Laser alignment of bromochloromethane at 50 GW/cm²

Treat bromochloromethane (SMILES ClCBr) as a rigid rotor with polarizabilities 9.92, 6.75 and 6.14 Å³ along its principal axes of inertia a, b and c (B3LYP/def2-SVPD), in a linearly polarized, nonresonant laser. With no angular momentum about the polarization, a state is a function of the polarization's direction n = (x, y, z) in that frame. In GHz, with L = −i n×∇ on the unit sphere, rounded rotational constants, a coupling of 0.3163 per Å³·GW/cm² and an isotropic shift dropped,

H = 29.6 L_x² + 2.06 L_y² + 1.95 L_z² − 59.8x² − 9.6y².

Ignoring nuclear spin, bound the ground level E, the distance δ to the lowest level that is odd under n → −n, and the alignment ⟨x²⟩. All claims are about this model, not about experiment.

Bounds, including derived ones, are rounded outwards (lower ones down, upper ones up). Percentages come from the printed numbers.

Write X = x², Y = y² and Z = z², so that X + Y + Z = 1. Since ‖(iL_x − w·yz)ψ‖² ≥ 0, L_x² ≥ w(Z − Y) − w²YZ for any real w, and cyclically for the other axes. The choices w = (−0.094, 4.7, −4.606) give

29.6 L_x² ≥ −2.7824(Z − Y) − 0.2615456YZ,
2.06 L_y² ≥ 9.682(X − Z) − 45.5054ZX,
1.95 L_z² ≥ −8.9817(Y − X) − 41.3697102XY,

so H ≥ U ≈ −41.136X − 15.799Y − 12.464Z − 0.262YZ − 45.505ZX − 41.37XY. A quadratic on a triangle is lowest at a corner, or at a stationary point of an edge or of the inside. The corners give −41.136, −15.799 and −12.464, and the stationary points −42.693 at (0.815, 0, 0.185), −42.690 at (0.806, 0.194, 0) and −42.693 at (0.813, 0.04, 0.147). Hence E ≥ −42.70, where the potential alone gives −59.8.

The table shows what each square is worth, with the other w's optimized again. If the w's add to zero, U is the local energy of the exponential of a quadratic form, as in Barta's method. Slack is the distance to the best upper bound below, −40.947460552, relative to the zero-point energy 18.9.

choice | bound | slack
all three free | −42.70 | 9.3%
sum zero: (−0.094, 4.7, −4.606) | −42.70 | 9.3%
without 29.6 L_x² | −42.72 | 9.4%
without 2.06 L_y² | −47.44 | 34%
without 1.95 L_z² | −47.17 | 33%

Here the third free parameter gains almost nothing over Barta's form.

From above, |x|⁴ has ⟨x²⟩ = 9/11 and energy 4.01·16/7 − 59.8·9/11 − 9.6/11, so E ≤ −40.63, too high by 1.7% of the zero-point energy. To converge, keep the spherical harmonics of one parity up to degree J (Ritz's upper bound), and among the rest replace the potential by −59.8. That lowers H and leaves only degree J + 2 coupled, while higher degrees lie above 1.95(J + 4)(J + 5) − 59.8.

J (even, odd) | E | odd level | δ | time
0, 1 | [−56, −23] | [−50, −33] | [−27, 23] | 9 ms
2, 3 | [−43.3, −38.7] | [−41.27, −40.37] | [−2.6, 3.0] | 10 ms
4, 5 | [−40.99, −40.85] | [−40.912, −40.894] | [−0.07, 0.10] | 10 ms
6, 7 | [−40.9478, −40.9461] | [−40.90763, −40.90748] | [0.0384, 0.0404] | 20 ms
8, 9 | [−40.9474616, −40.9474530] | [−40.90760152, −40.90760103] | [0.0398514, 0.0398606] | 30 ms
10, 11 | [−40.947460578, −40.947460552] | [−40.907601467, −40.907601461] | [0.0398590, 0.0398592] | 40 ms

This passes the three squares at J = 4. Without the laser δ would be 4.01, so it is now 0.0099 of that. E is concave in the coefficient 59.8 of −x², with slope −⟨x²⟩. It is at least −40.4642 at 59.2 and −41.43142 at 60.4, and at most −40.94746 midway. So (−40.4642 + 40.94746)/0.6 ≤ ⟨x²⟩ ≤ (−40.94746 + 41.43142)/0.6, and the a axis of bromochloromethane has 0.8054 ≤ ⟨x²⟩ ≤ 0.8066. The last Ritz state has means (0.806, 0.098, 0.096) for (X, Y, Z), uncertified.

Gaps and ratios use the printed bounds unless stated. Intermediate decimals and uncertified values are each rounded from full precision.